Free energy of a mixed-spin Heisenberg cluster of six sites

Quantum spins a, b, c, d, f of size 3/2 and e of size 1 have H = ΣJ S·S′ = a·e + b·c + b·d + b·e + c·d + c·e + e·f. With ħ and Boltzmann's constant 1, bound F = −T ln Z at T = 3.

Bounds are rounded outwards (lower ones down, upper ones up), and the gaps between them come from the printed numbers.

There are 4⁵ × 3 = 3072 states. With X = S(S + 1) = 15/4 and 2, the means mₙ of Hⁿ over them are m₁ = 0, m₂ = ΣJ²XX′/3 = (4×2×(15/4) + 3×(15/4)²)/3 = 385/16 and, with two triangles, bcd and bce, m₃ = (2/3)ΣΠ(JX) − ΣJ³XX′/6 = (2/3)(3375/64 + 225/8) − (1155/16)/6 = 335/8. Exact integer traces give the next ones as 396065/256, 419745/64, 593314785/4096, 1916490905/2048.

Adding angular momenta, e·(a + b + c + f) ≥ −7 and (b·c + b·d + c·d) ≥ −21/4, so H ≥ −49/4. Parallel spins give the ceiling 51/4.

Z/3072 is the mean over the spectrum of φ(x) = exp(−(1/3)x), whose derivatives alternate in sign. A Gauss, Radau or Lobatto rule replaces the spectrum by a few weighted nodes with the same first K moments. It fixes none, one or both of those two ends as nodes, and the others are the roots of an orthogonal polynomial. By Hermite's remainder it overestimates Z if it has a node at −49/4, and otherwise underestimates it.
K = 2: Radau gives (55/398) φ(−49/4) + (343/398) φ(55/28) ≈ 8.201 + 0.448, so F ≥ −30.563.
   Radau gives 0.87106 φ(−385/204) + (385/2986) φ(51/4) ≈ 1.6340 + 0.0018, so F ≤ −25.566.
K = 3: Lobatto gives 0.07047 φ(−49/4) + 0.8468 φ(−0.2259) + 0.08271 φ(51/4) ≈ 4.182 + 0.913 + 0.001, so F ≥ −28.976.
   Gauss, from the roots of 1232x² − 2144x − 29645, gives 0.58733 φ(−4.1118) + 0.4127 φ(5.852) ≈ 2.3127 + 0.0587, so F ≤ −26.680.
K = 4: Radau, from the roots of 362992x² − 1754704x − 6528595, gives 0.031768 φ(−49/4) + 0.6840 φ(−2.464) + 0.28427 φ(7.298) ≈ 1.885 + 1.555 + 0.025, so F ≥ −27.819.
   Radau, from the roots of 71648x² + 167524x − 1172555, gives 0.4116 φ(−5.380) + 0.5447 φ(3.042) + 0.04373 φ(51/4) ≈ 2.4735 + 0.1976 + 0.0006, so F ≤ −27.038.
K = 5: Lobatto, from the roots of x² − 0.566015x − 17.0215, gives 0.01758 φ(−49/4) + 0.53214 φ(−3.8524) + 0.4172 φ(4.418) + 0.03311 φ(51/4) ≈ 1.043 + 1.922 + 0.096 + 0.0005, so F ≥ −27.447.
   Gauss, from the roots of x³ − 3.1929x² − 58.740x + 34.955, gives 0.26124 φ(−6.565) + 0.58913 φ(0.5801) + 0.14963 φ(9.178) ≈ 2.330 + 0.486 + 0.007, so F ≤ −27.203.
K = 6: Radau, from the roots of x³ − 6.82511x² − 41.1818x + 100.282, gives 0.0097766 φ(−49/4) + 0.38145 φ(−5.101) + 0.50056 φ(1.976) + 0.10821 φ(9.951) ≈ 0.580 + 2.089 + 0.259 + 0.004, so F ≥ −27.318.
   Radau, from the roots of x³ + 2.145x² − 46.26x − 52.40, gives 0.1715 φ(−7.425) + 0.5558 φ(−1.105) + 0.2496 φ(6.385) + 0.02309 φ(51/4) ≈ 2.038 + 0.803 + 0.030 + 0.0003, so F ≤ −27.254.

Twenty traces took 6 s. Gaps are relative to −T ln 3072 − F, which is 3.19 at the last row's midpoint, and K = 11 is skipped.
K | F ≥ | F ≤ | gap
6 | −27.318 | −27.254 | 2.0%
7 | −27.286 | −27.270 | 0.50%
8 | −27.2774 | −27.2741 | 0.10%
9 | −27.27573 | −27.27510 | 0.020%
10 | −27.27539 | −27.27527 | 0.0038%
12 | −27.2753169 | −27.2753140 | 9.1×10⁻⁵%
For the lower bound at K = 6, the bond-by-bond floor −85/4 gives −27.481, and the floor −10.86 from a certified diagonalization gives −27.303.

The susceptibility has χT = tr M²e^(−H/T)/Z, with M = ΣSᶻ. The same rules bound that trace, on the spectrum weighted by M², and it is divided by the opposite bound on Z. The mean of M² over all states is ΣX/3 = 83/12, that of M²H is (2/9)ΣJXX′ = 385/24, and higher powers of H give 14305/64, 561685/384, 58199315/3072, 1056540665/6144. With K = 12:
T | F ≥ | F ≤ | χT ≥ | χT ≤
12 | −97.312 | −97.311 | 5.772 | 5.773
6 | −49.975 | −49.974 | 4.965 | 4.966
3 | −27.276 | −27.275 | 4.031 | 4.032
3/2 | −17.164 | −17.161 | 3.41 | 3.43
3/4 | −13.30 | −13.14 | 2.76 | 4.39